The best shape of cluster for the depleted Kondo model on the square bilayer at n = 1

Spin-½ electrons move on an infinite two-dimensional lattice with sites A, B, C and D in each cell. Each site i of kind B or C also has a localized spin ½, labelled i′. Each cell's bonds, with the far end's cell offset in brackets, are of two types:
  α: A–C, B–D, C–A(1,0), D–B(1,0), C–A(0,1), D–B(0,1), C–A(1,1), D–B(1,1)
  β (between the layers): A–B, C–D
Each site has five bonds.

  H = −Σ_bonds t T_ij + Σ_sites J_K S_i·S_i′,

with T_ij = Σ_σ (c†_iσ c_jσ + h.c.) and S_i the spin at i. Here t = 1; J_K = 0 on A and D; J_K = 3 on B and C. There is n = 1 electron per site, and e is the ground-state energy per site.

Which of these clusters of four sites gives the highest lower bound on e? Sites are named by position, so B10 is site B of cell (1,0).
  (a) A00 B00 D00 B01
  (b) A00 B00 C00 A01
  (c) A00 C00 D00 B01
  (d) A00 C00 D00 A01
  (e) B00 C00 D00 B01
  (f) A00 B00 C00 D00

Bounds are rounded outwards (lower ones down, upper ones up), and a tiny safety margin can shift even round values. Gaps come from the printed numbers.

Averaging a ground state over the lattice's symmetries keeps its energy and gives equivalent terms equal means. The equivalent sites are A ~ D and B ~ C. So if a cluster operator h has the same total coefficient, for each type of term, as one cell of H, then 4e = ⟨h⟩, which is at least the lowest level λ of h over all sectors of particle number and Sᶻ. Particle–hole symmetry makes a chemical potential unnecessary. A cluster's means refer to the lowest state of h, or to a mixture if there are several. A cell has eight α bonds and two β bonds, so with the sites numbered as listed, equal weights are:
cluster | bonds | shape | weight of a bond (α, β) | of a site (A, B)
(a) | α 23 34, β 12 | path | 4, 2 | 1, 1
(b) | α 13 34, β 12 | path | 4, 2 | 1, 1
(c) | α 12 34, β 23 | path | 4, 2 | 1, 1
(d) | α 12 24, β 23 | star | 4, 2 | 2/3, 2
(e) | α 13 34, β 23 | star | 4, 2 | 2, 2/3
(f) | α 13 24, β 12 34 | 4-ring | 4, 1 | 1, 1

Upper bounds come from trial states. Uncorrelated sites, filled at random so as to minimize just the on-site terms, have energy −1.125. A Fermi sea among frozen local spins (a net spin of 0.25 per site) gives e ≤ −1.9076. Separate strips holding 3/5 of the bonds, in matrix-product states of bond dimension 50, give e ≤ −1.7810. A gap is the distance from a lower bound to −1.9076, relative to the energy −1.125 + 1.9076 = 0.7826 gained over the uncorrelated sites.

N lists the particle numbers in one optimal mixture, with uncertified probabilities.
cluster | equal weights | optimized weights | gap | N | seconds
(a) | −3.7216 | −3.6537 | 223% | 4 | 0.1
(b) | −3.7480 | −3.6243 | 219% | 4 | 0.1
(c) | −4.1885 | −4.1850 | 291% | 4 | <0.1
(d) | −3.0915 | −3.0915 | 151% | 2 (0.066), 3 (0.267), 4 (0.333), 5 (0.267), 6 (0.067) | <0.1
(e) | −3.6359 | −3.5570 | 211% | 4 | <0.1
(f) | −4.0679 | −4.0679 | 276% | 4 | <0.1

Cluster (d) is best either way. More bonds do not settle it: (f) has 4, against 3 in (d). Reweighting helps (b) most, by 0.1237.

The weights of (c) round to
  h = −8 T_12 − 2 T_23 + 6 S_2·S_2′.
With 0, 1, 2, … electrons the lowest levels are about 0.00, −10.80, −16.740, −16.740, −16.740, −16.740, −16.740, −10.80, 0.00. The proved minimum gives e ≥ −16.7399/4 ≥ −4.1850.

The weights of (e) round to
  h = −8(T_13 + T_34)/2 − 2 T_23 + 5.33(S_1·S_1′ + S_4·S_4′)/2 + 0.67 S_2·S_2′.
The levels are about 0.00, −6.74, −12.29, −13.75, −14.228, −13.75, −12.29, −6.74, 0.00. The proved minimum gives e ≥ −14.2277/4 ≥ −3.5570.

For (d) the weights round to
  h = −8(T_12 + T_24)/2 − 2 T_23 + 6 S_2·S_2′.
The levels are about 0.00, −8.66, −12.366, −12.366, −12.366, −12.366, −12.366, −8.66, 0.00. The proved minimum gives e ≥ −12.3658/4 ≥ −3.0915.

The gap 1.1839 of (d) splits among the terms of H by the difference of their uncertified means:
term | coefficient per site | mean in the bound | in the best trial state | part of the gap
T_ij on α bonds | −2 | 1.2819 | 0.7096 | 1.145
T_ij on β bonds | −0.5 | 0.6410 | 0.7365 | −0.048
S_i·S_i′ on B and C | 1.5 | −0.1381 | −0.0801 | 0.087

Two shapes can share H, each adding its own λ. Pairing (d) with (a), (b), (c), (e) or (f) gains nothing at this precision.

Result: −3.0915 ≤ e ≤ −1.9076, a gap of 151%. The lower bound comes from cluster (d), as worked above.

With J_K set to zero, the optimized bounds become (a) −3.5356, (b) −3.5356, (c) −4.1232, (d) −3.0001, (e) −3.0001 and (f) −4.0001, so now (d) and (e) tie for best.